H₇⁶⁺ as a centred hexagon, lowest π state: a two-sided bound from Temple's inequality, with the next level bounded by Sturmians

An electron moves around these fixed nuclei, with positions (x, y, z) in bohr:
  1: charge 1 at (0, 0, 0)
  2: charge 1 at (1.4, 0, 0)
  3: charge 1 at (0.7, 1.21, 0)
  4: charge 1 at (−0.7, 1.21, 0)
  5: charge 1 at (−1.4, 0, 0)
  6: charge 1 at (−0.7, −1.21, 0)
  7: charge 1 at (0.7, −1.21, 0)
E is the lowest level that is odd in z. In atomic units, without the constant repulsion between the nuclei, H = −∇²/2 + V, where V is the sum over the nuclei of −(charge)/(distance from the nucleus). The lowest such state is χ = z times a positive function, as it has no nodes beyond those that its symmetry forces. Since ∇²χ = 0, ∇²(χf) = χΔf, where Δf = ∇²f + 2∇χ·∇f/χ.
A variational calculation with many Gaussians gives E ≈ −2.8517 (computed). It guides the search, but the proof does not rely on it. The task is to bound E from both sides, without a basis set. Proved bounds are rounded outwards at each step, and the window comes from the printed bounds.

Let E₁ be the next level among states that are odd in z and even in x and y, as the lowest one is. On these states (H − E)(H − E₁) ≥ 0, as no level lies between. For a trial state with mean ⟨H⟩ < E₁ and variance σ² = ⟨H²⟩ − ⟨H⟩², that gives
  ⟨H⟩ − σ²/(E₁ − ⟨H⟩) ≤ E ≤ ⟨H⟩ (Temple's inequality).
E₁ may be replaced by a proved lower bound that is still above ⟨H⟩, but not by a variational estimate, which is too high. So first bound E₁ from below.

Let T = (k² − ∇²)/2. By the Birman–Schwinger principle, H has as many levels below −k²/2 as −kT⁻¹V has eigenvalues above k. For one nucleus of charge Z, that operator's eigenvalues are Z/n, and its eigenfunctions are the Sturmians of shell n, which are hydrogen-like orbitals that all have the exponent k. Keep the shells n ≤ N on each nucleus, and raise its other eigenvalues to Z/(N + 1). In the inner product ⟨f|T|g⟩, that gives
  −kT⁻¹V ≤ C + F,
where the number C is the sum of Z/(N + 1) over the nuclei, and F is the sum of Z(1/n − 1/(N + 1)) times the projection on each shell that is kept. F has finite rank, so its eigenvalues are those of a small matrix of the Sturmians' overlaps. These are polynomials times exponentials, such as (1 + kR) exp(−kR) for two 1s Sturmians a distance R apart. If C plus F's second largest eigenvalue on these states is at most k, then E₁ ≥ −k²/2. Each step tries one more shell on each group of nuclei, up to N = 3, and keeps the best if it gains enough. Here are the smallest such k, rounded up, as shells are added, where N is listed for the groups of nuclei {1} and {2, 3, 4, 5, 6, 7}:
  N | size of the matrix | C | k | F's two largest eigenvalues | −k²/2, rounded down
  2, 2 | 3 | 2.333 | 2.46 | 0.344, 0.118 | −3.03
  3, 2 | 4 | 2.250 | 2.41 | 0.418, 0.157 | −2.91
  2, 3 | 8 | 1.833 | 2.08 | 0.732, 0.239 | −2.17 (kept)
  3, 3 | 9 | 1.750 | 1.99 | 0.846, 0.236 | −1.99 (kept)
At k = 1.99, the condition was verified in interval arithmetic, which proves E₁ ≥ −1.99.

Terms that are alike share a coefficient, and are written as sums:
  Σ is over all the nuclei
  Σ_A is over nucleus 1
  Σ_K is over the pairs (1, 2), (1, 3), (1, 4), (1, 5), (1, 6) and (1, 7), 1.4 apart
  Σ_L is over the pairs (2, 3), (2, 7), (3, 4), (4, 5), (5, 6) and (6, 7), 1.4 apart
  Σ_T is over the triples (1, 2, 3), (1, 2, 7), (1, 3, 4), (1, 4, 5), (1, 5, 6) and (1, 6, 7)
Inside a sum, a, b and d are the electron's distances from the first, second and third nucleus. So |∇a| = 1 and Δa = 4/a, and c = ∇a·∇b is the cosine of the angle between the directions to the two nuclei. Also r² = x² + y² + z².

Now take ψ = χP, with P a combination of Slater-like functions, so that Hψ = χ(VP − ΔP/2). The variance is the mean square of Hψ/ψ − ⟨H⟩, the deviation of the local energy. The tables of regions show where that is large, but do not steer the search. Each round scans a fixed list of functions, with exponents and constants sized from the variational calculation, skipping any that are nearly combinations of those in use. Of the candidates that do not raise ⟨H⟩ too far, it keeps the one that gives the least σ². The others shown are sampled afterwards, favouring a low σ² or ⟨H⟩ but leaving out near-ties with the one kept. These rounds are only computed, and the last state is then treated rigorously.

Using the computed E, draw an exponent at random near 0.9√(−2E), and round it. Start with equal orbitals on all the nuclei, P = Σ(exp(−2.1a)).
Then ⟨H⟩ ≈ −2.67 and σ² ≈ 0.96. Temple's correction is about 0.96/0.68 ≈ 1.4.

Round 1. The variance comes from these regions:
  region | probability | share of σ² | mean deviation there
  within 0.5 of nucleus 1 | 1% | 4% | 1.4
  within 0.5 of nucleus 2, 3, 4, 5, 6 or 7 | 3% | 60% | 3.4
  in between | 90% | 35% | −0.1
  over 2 from every nucleus | 6% | 1% | −0.26
Some of the candidates have these Laplacians:
  f = Σ_K(exp(−2.1b)/(1 + a)), Δf = Σ_K((−8.4/(b(1 + a)) + 4.41/(1 + a) − 4/(a(1 + a)²) + 4.2c/(1 + a)² + 2/(1 + a)³) exp(−2.1b)).
  f = exp(−3√(5 + r²)), Δf = (9r²/(5 + r²) + 3r²/((5 + r²)√(5 + r²)) − 15/√(5 + r²)) exp(−3√(5 + r²)).
  f = exp(−2.1√(2 + r²)), Δf = (4.41r²/(2 + r²) + 2.1r²/((2 + r²)√(2 + r²)) − 10.5/√(2 + r²)) exp(−2.1√(2 + r²)).
With the coefficients that minimize σ² for each of the 84 candidates, the results include:
  function | its coefficient | ⟨H⟩ | σ²
  Σ_T(exp(−0.7a − 0.7b − 0.7d)) | −21 | −2.844 | 0.0304
  Σ_K(exp(−2.1b)/(1 + a)) | −1.5 | −2.699 | 0.743
  Σ_L(exp(−2.1b)/(5 + a) + exp(−2.1a)/(5 + b)) | −2.0 | −2.756 | 0.720
  exp(−3√(5 + r²)) | 2400 | −2.841 | 0.0442
  exp(−2.1√(2 + r²)) | 62 | −2.844 | 0.0319
Keep Σ_T(exp(−0.7a − 0.7b − 0.7d)). Rounded, P = Σ(exp(−2.1a)) − 20 Σ_T(exp(−0.7a − 0.7b − 0.7d)).
Then ⟨H⟩ ≈ −2.844 and σ² ≈ 0.030. Temple's correction is about 0.030/0.85 ≈ 0.035.

Round 2. The variance comes from these regions:
  region | probability | share of σ² | mean deviation there
  within 0.5 of nucleus 1 | 1% | 12% | 0.5
  within 0.5 of nucleus 2, 3, 4, 5, 6 or 7 | 1% | 6% | 0.13
  in between | 91% | 80% | within ±0.005
  over 2 from every nucleus | 7% | 2% | −0.06
Some of the candidates have these Laplacians:
  f = Σ_L(exp(−1.5a − 1.5b)), Δf = Σ_L((−6/a − 6/b + 4.5 + 4.5c) exp(−1.5a − 1.5b)).
  f = Σ_A(a² exp(−6a)), Δf = Σ_A((10 − 48a + 36a²) exp(−6a)).
  f = z² exp(−2.1√(2 + r²))/(2 + r²), Δf = (6/(2 + r²) − 18.9z²/((2 + r²)√(2 + r²)) − 18z²/(2 + r²)² + 4.41r²z²/(2 + r²)² + 10.5r²z²/((2 + r²)²√(2 + r²)) + 8r²z²/(2 + r²)³) exp(−2.1√(2 + r²)).
With the coefficients that minimize σ² for each of the 83 candidates, the results include:
  function | its coefficient | ⟨H⟩ | σ²
  Σ_L(exp(−1.5a − 1.5b)) | −34 | −2.84623 | 0.0245
  exp(−2.1√(2 + r²)) | 150 | −2.85092 | 0.00285
  Σ_A(a² exp(−6a)) | 23 | −2.84476 | 0.0290
  z² exp(−2.1√(2 + r²))/(2 + r²) | −150 | −2.85054 | 0.00629
Keep exp(−2.1√(2 + r²)). Rounded, P = Σ(exp(−2.1a)) + 17 Σ_T(exp(−0.7a − 0.7b − 0.7d)) + 150 exp(−2.1√(2 + r²)).
Then ⟨H⟩ ≈ −2.8509 and σ² ≈ 0.0029. Temple's correction is about 0.0029/0.86 ≈ 0.0034.

Round 3. The variance comes from these regions:
  region | probability | share of σ² | mean deviation there
  within 0.5 of nucleus 1 | 1% | 11% | 0.16
  within 0.5 of nucleus 2, 3, 4, 5, 6 or 7 | 1% | 4% | 0.04
  in between | 90% | 76% | −0.007
  over 2 from every nucleus | 8% | 9% | 0.05
Some of the candidates have these Laplacians:
  f = Σ_K(exp(−1.5a − 1.5b)), Δf = Σ_K((−6/a − 6/b + 4.5 + 4.5c) exp(−1.5a − 1.5b)).
  f = Σ_L(ab exp(−1.5a − 1.5b)), Δf = Σ_L((4a/b + 4b/a − 9a − 9b + 2c + 4.5ab − 3ac − 3bc + 4.5abc) exp(−1.5a − 1.5b)).
  f = Σ_A(exp(−3a)), Δf = Σ_A((9 − 12/a) exp(−3a)).
  f = Σ_L(ab exp(−3a − 3b)), Δf = Σ_L((4a/b + 4b/a − 6a(3 + c) − 6b(3 + c) + 2c + 18ab(1 + c)) exp(−3a − 3b)).
  f = Σ_K(ab exp(−1.5a − 1.5b)), Δf = Σ_K((4a/b + 4b/a − 9a − 9b + 2c + 4.5ab − 3ac − 3bc + 4.5abc) exp(−1.5a − 1.5b)).
  f = Σ_A(a exp(−3a)), Δf = Σ_A((4/a − 18 + 9a) exp(−3a)).
With the coefficients that minimize σ² for each of the 82 candidates, the results include:
  function | its coefficient | ⟨H⟩ | σ²
  Σ_K(exp(−1.5a − 1.5b)) | −5.6 | −2.85148 | 9.17×10⁻⁴
  Σ_L(ab exp(−1.5a − 1.5b)) | 2.7 | −2.85131 | 0.00141
  Σ_A(exp(−3a)) | −1.4 | −2.85119 | 0.00226
  Σ_L(ab exp(−3a − 3b)) | 13 | −2.85093 | 0.00277
  Σ_K(ab exp(−1.5a − 1.5b)) | 3.5 | −2.85156 | 0.00115
  Σ_A(a exp(−3a)) | −7.9 | −2.85119 | 0.00204
Keep Σ_K(exp(−1.5a − 1.5b)). Rounded, P = Σ(exp(−2.1a)) + 27 Σ_T(exp(−0.7a − 0.7b − 0.7d)) + 160 exp(−2.1√(2 + r²)) − 6 Σ_K(exp(−1.5a − 1.5b)).
Then ⟨H⟩ ≈ −2.8515 and σ² ≈ 9.4×10⁻⁴. Temple's correction is about 9.4×10⁻⁴/0.86 ≈ 0.0011.
One more round finds a smaller σ², but it is below the search's preset floor on σ², so that state is not kept, and the search stops.

For the last state kept, integration with interval arithmetic on boxes, with separate bounds at the nuclei and far away, gives −2.85156 ≤ ⟨H⟩ ≤ −2.85138 and σ² ≤ 9.48×10⁻⁴. Temple's correction is at most 9.48×10⁻⁴/0.861 ≤ 0.00111, which proves −2.85267 ≤ E ≤ −2.85138, a window of 0.0013.